5 + 10 unequal charges on the sphere S² with the logarithmic repulsion −ln r

15 classical particles lie on the unit sphere in ℝ³: 5 of kind A with charge q = 1 and 10 of kind B with charge q = 4. A pair at chord distance r has the energy qq′ times −ln r. Enclose the lowest total energy E₀.

Bounds are rounded outwards (lower ones down, upper ones up). Unless stated otherwise, gaps come from the printed bounds, and shares of the gap are rounded so that they add up.

With t = x·y = 1 − r²/2, two unit charges have f(t) = −½ ln(2 − 2t). The zonal polynomials of S² are P₁ = t, P₂ = (3t² − 1)/2, P₃ = (5t³ − 3t)/2, P₄ = (35t⁴ − 30t² + 3)/8, … By the addition theorem, Σ_ij z_i z_j P_k(t_ij) ≥ 0 for any weights z.

First take z = q. Then any h = Σ c_k P_k ≤ f with c₁, c₂, … ≥ 0 gives E₀ ≥ [2025c₀ − 165h(1)]/2, as Σq = 45 and Σq² = 165. That is the Delsarte–Yudin problem for M = 135/11 ≈ 12.273 equal particles. If their low multipoles vanished, a particle's partners would have Σ t^j = M⟨t^j⟩ − 1, with the uniform average ⟨t^j⟩, that is −1, 3.0909, −1, 1.4545, −1, 0.7532, … The best h of degree m touches f at the nodes t of their Gauss or Radau rule, with weights w, and proves 82.5 Σ w f. The table uses the unrounded t and w.
m | t (w) | f(t) | lower bound
1 | −0.089 (11.27) | −0.3891 | −361.9
2 | −1 (2.74), 0.204 (8.54) | −0.6931, −0.2328 | −320.5
3 | −0.638 (5.29), 0.396 (5.99) | −0.5933, −0.09433 | −305.31
4 | −1 (1.04), −0.439 (5.16), 0.456 (5.06) | −0.6931, −0.5284, −0.04218 | −302.47
5 | −0.961 (1.27), −0.415 (5), 0.459 (5) | −0.6833, −0.5202, −0.03895 | −302.36

A single h touches f at the same t for all pairs, whatever their charges. Instead give pairs of the kinds a and b their own h_ab = c_ab + Σ G_k[a, b] P_k ≤ f. If the matrices G_k are positive semidefinite, each multipole term T_k = ½ Σ_ij q_i q_j G_k[a_i, a_j] P_k(t_ij) is nonnegative, and E is a constant plus Σ_pairs qq′(f − h_ab) + Σ T_k. A certificate of degree 4, checked in interval arithmetic, is
h_AA = −0.234575 + 0.68537 P₁ + 0.31324 P₂ + 0.16848 P₃ + 0.08203 P₄
h_AB = −0.232223 + 0.65031 P₁ + 0.26697 P₂ + 0.11558 P₃ + 0.03799 P₄
h_BB = −0.241948 + 0.61705 P₁ + 0.22754 P₂ + 0.07929 P₃ + 0.0176 P₄
The G_k pass an exact positivity test, with determinants 4.5×10⁻⁶, 1.6×10⁻⁶, 4.3×10⁻⁸, 4.9×10⁻⁷. The constant is qq′c_ab for each pair, less ½q² Σ_k G_k[a, a] for each particle:
E₀ ≥ 10 × (−0.234575) + 200 × (−0.232223) + 720 × (−0.241948) − 2.5 × 1.24912 − 80 × 0.94148 = −301.43411.

Semidefinite programs give the best certificates. The middle columns are the dual optimum's nearest shell with at least 0.05 partners, as t (partners), and are uncertified.
degree | A around A | A around B | B around B | lower bound | seconds
1 | 0.039 (4) | −0.031 (5) | −0.106 (9) | −361.6 | 0.1
2 | 0.387 (3.92) | 0.287 (3.63) | 0.175 (6.88) | −320.1 | 0.1
4 | 0.748 (3.61) | 0.59 (1.68) | 0.4 (4.45) | −301.431 | 0.2
5 | 0.834 (1.64) | 0.622 (1.74) | 0.399 (4.35) | −300.813 | 0.3
6 | 0.837 (1.55) | 0.626 (1.73) | 0.397 (4.36) | −300.788 | 0.3
10 | 0.853 (0.46) | 0.656 (1.78) | 0.402 (4.11) | −300.514 | 0.6
18 | 0.853 (0.47) | 0.655 (1.77) | 0.402 (4.11) | −300.514 | 0.97

The best of 800 numerical descents (point group C2v) has its nearest pairs in these ranges (up to four in a row).
pairs | t (partners) | energy of all such pairs
A around A | 0.14 to 0.09 (2), −0.19 (0.8), −0.74 (0.8), −0.92 (0.4) | −4.165
A around B | 0.72 to 0.57 (2), −0.06 (0.2), −0.14 to −0.16 (0.8), −0.35 (0.2) | −48.392
B around B | 0.45 to 0.34 (3.8), 0.03 (0.2), −0.05 (0.4), −0.17 (0.8) | −247.764
So −300.514 ≤ E₀ ≤ −300.321. Relative to the correlation energy (the 120.7 saved over random positions), the gap is 1.7% with a single h of degree 5, and with matrices 51% at degree 1, 16% at 2, 0.92% at 4, 0.41% at 5, 0.39% at 6, 0.16% at 10 and 0.16% at 18.

From unrounded values, the last gap comes from f − h on AB pairs (27%), f − h on BB pairs (22%), T₆ (10%), T₃ (9%) and other terms, each no larger (32% in all). In the degree-18 certificate, the top eigenvectors of G₁, G₂, …, times the charges, weight a B 3.74, 3.23, 2.51, 1.65, 0.73, −0.16, −0.91 times as much as an A, against the charge ratio 4.